A ground-state bootstrap for the cluster–Ising chain

Each site n ∈ ℤ has a spin ½, with Pauli matrices Xₙ, Yₙ, Zₙ, and

H = Σₙ [−XₙZₙ₊₁Xₙ₊₂ + YₙYₙ₊₁].

Without a trial state, bound ⟨XₙZₙ₊₁Xₙ₊₂⟩ and the energy per site, e, in every translation-invariant ground state.

Bounds are rounded outwards (lower ones down, upper ones up). Widths and percentages come from the printed bounds.

A ground state is stationary and no local operator A can lower its energy, so ⟨[H, A]⟩ = 0 and ⟨A†[H, A]⟩ ≥ 0. Here

[H, Xₙ] = 2i(−Yₙ₋₁Zₙ − ZₙYₙ₊₁ − Xₙ₋₁YₙXₙ₊₁),
[H, Yₙ] = 2i(−Xₙ₋₂Zₙ₋₁Zₙ + Xₙ₋₁XₙXₙ₊₁ − ZₙZₙ₊₁Xₙ₊₂),
[H, Zₙ] = 2i(Yₙ₋₁Xₙ + XₙYₙ₊₁ + Xₙ₋₂Zₙ₋₁Yₙ + YₙZₙ₊₁Xₙ₊₂).

A semidefinite program over locally translation-invariant density matrices on three spins gives only ⟨XₙZₙ₊₁Xₙ₊₂⟩ ≥ −1. Each line adds one equation, or the real part of one inequality, rescaled and with its strings translated to the origin. It was picked for its gain and brevity, from up to 12 violated ones tried at that step. Its value at the previous optimum and the program's new bound follow. Any last steps that gained almost nothing are left out.
- A = Y₁Y₂: ⟨X₁Z₂X₃⟩ ≥ 0 (was −1.00), and now ⟨XₙZₙ₊₁Xₙ₊₂⟩ ≥ −0.001.

Starting afresh from e ≤ 2.001:
- A = Z₂ − 2iY₁X₂: ⟨5Y₁Y₂ + 2Y₁Y₃ − 2X₁X₂Z₃ − 5X₁Z₂X₃⟩ ≤ −2 (was 14.00), and now e ≤ 0.286.
- A = X₁X₂ + Z₁Z₂: ⟨2Y₁Y₂ − 2Y₁Y₃ + X₁X₂Z₃ − 3X₁Z₂X₃ + Z₁X₂X₃⟩ ≤ 0 (was 2.86), and now e ≤ −0.079.
- A = 2X₂ + iY₁Z₂: ⟨10Y₁Y₂ + 4Y₁Y₃ − 7X₁Z₂X₃ − 4Z₁X₂X₃⟩ ≤ −4 (was 1.60), and now e ≤ −0.261.
No short condition was found that clearly improves ⟨XₙZₙ₊₁Xₙ₊₂⟩ ≤ 1.

The state may be averaged over complex conjugation and over the Pauli strings that commute with H, which settles many equations. With the remaining ones that fit the window (for single strings A within it), and the inequalities of all A on k adjacent spins, the bounds are as follows. Widths are those of e, relative to the estimate |e| ≈ 1.273 from the trial state below.

spins | k | equations | ⟨XₙZₙ₊₁Xₙ₊₂⟩ | e | width / |e| | time
3 | 2 | 0 | −0.001 to 1 | −2.001 to −0.314 | 133% | 0.08 s
4 | 2 | 0 | −0.001 to 1 | −1.415 to −0.314 | 86% | 0.08 s
5 | 3 | 0 | 0.139 to 1 | −1.415 to −0.694 | 57% | 0.2 s
6 | 4 | 16 | 0.282 to 1 | −1.415 to −0.884 | 42% | 2 s
7 | 4 | 56 | 0.317 to 0.911 | −1.334 to −0.964 | 29% | 14 s

A matrix-product state of bond dimension 32 has ⟨XₙZₙ₊₁Xₙ₊₂⟩ = 0.6410 and proves e ≤ −1.273. On seven spins:

conditions | ⟨XₙZₙ₊₁Xₙ₊₂⟩
equations only | −0.911 to 0.911
equations, k = 1 | −0.001 to 0.911
equations, k = 2 | −0.001 to 0.911
equations, k = 3 | 0.190 to 0.911
equations, k = 4 | 0.317 to 0.911
e ≤ −1.273 only | 0.396 to 0.877
equations, k = 4, e ≤ −1.273 | 0.503 to 0.770

On seven spins positivity alone gives e ≥ −1.334, and commutators add nothing to these digits. Without a trial state, the best bounds are 0.317 ≤ ⟨XₙZₙ₊₁Xₙ₊₂⟩ ≤ 0.911 and −1.334 ≤ e ≤ −0.964. They come from the first table's row for seven spins. The programs' certificates are not printed.